7 repelling beads joined by 8 springs

Classical beads a to g move in three dimensions. Each of the springs ab, bc, be, cd, ce, ef, eg, fg has the energy r²/2, and each of the 21 pairs of beads adds 1/r, r being their distance. Springs can cross. Enclose the lowest energy E₀.

Bounds are rounded outwards (lower ones down, upper ones up), the best c down, and energies in other dimensions up. Gaps come from the printed bounds.

For any w > 0, 1/r ≥ m(w) − wr²/2 with m = (3/2)w^(1/3), and equality at w = 1/r³. Giving each pair a weight w leaves Σ m(w) plus a quadratic form in the positions, with the matrix Ω = L − L(w), where L is the springs' graph Laplacian and L(w) that of the weights. So Ω ⪰ 0 proves E₀ ≥ Σ m(w).

Equal weights. The degrees are 1, 3, 3, 1, 4, 2, 2, and det(λ − L) = λ(λ − 3)(λ² − 5λ + 3)(λ³ − 8λ² + 16λ − 7). Its lowest nonzero root, 0.6086, must cover the eigenvalue 7w of L(w), so w = 0.08694 (rounded down) and E₀ ≥ 13.95.

Paths. There are 8, 8, 5 pairs at graph distances D = 1, 2, 3. Try w = c/D³. By Cauchy–Schwarz a pair's r² is at most D times the sum of r² along a shortest path, so it loads each spring there by c/D², shared equally among such paths. The loads, divided by c, are
be ce: 1 + 3/4 + 2/9 = 1.9722
ab cd: 1 + 2/4 + 3/9 = 1.8333
ef eg: 1 + 2/4 + 2/9 = 1.7222
bc: 1 + 2/4 + 1/9 = 1.6111
fg: 1
Loads up to 1 keep Ω ⪰ 0, so c ≈ 0.5070. The unrounded c gives m ≈ 1.1961, 0.5981, 0.3987 and E₀ ≥ 16.34. Testing Ω directly allows c = 0.5549, for 16.84.

Free weights. E is convex in the Gram matrix of the beads, so its minimum in 6 dimensions is easy to find, and its unrounded distances give the best w, here rounded down.
pairs | D | r | w | m
ab cd | 1 | 1.234 | 0.531 | 1.214664
bc | 1 | 1.165 | 0.633 | 1.287931
be ce | 1 | 1.288 | 0.467 | 1.163760
ef eg | 1 | 1.211 | 0.563 | 1.238589
fg | 1 | 0.963 | 1.11 | 1.553098
ac bd | 2 | 2.283 | 0.084 | 0.656928
ae de | 2 | 2.451 | 0.0679 | 0.611948
bf bg cf cg | 2 | 2.383 | 0.0739 | 0.629467
ad | 3 | 3.168 | 0.0314 | 0.473225
af ag df dg | 3 | 3.410 | 0.0252 | 0.439769
Ω has the diagonal 0.235, 1.137, 1.137, 0.235, 1.804, 0.129, 0.129, and exact elimination finds only the positive pivots 0.235, 0.202, 0.910, 0.001, 0.005, 0.009. So E₀ ≥ 17.3629. Weights of 14 digits (<0.01 s) give 17.371835, and with the best of 150 descents in 3D,
17.371835 ≤ E₀ ≤ 17.371836.

Relative to the upper bound, the gap is 20% with equal weights, 5.9% with paths, 3.1% with the best c and under 0.0001% with free weights. The relaxed optimum spans 3 dimensions (numerically), with Σx² = 10.0, 5.69, 0.464 along its principal axes. The best energies found in 1D (22.2679) and in 2D (17.3854) obey the same bound.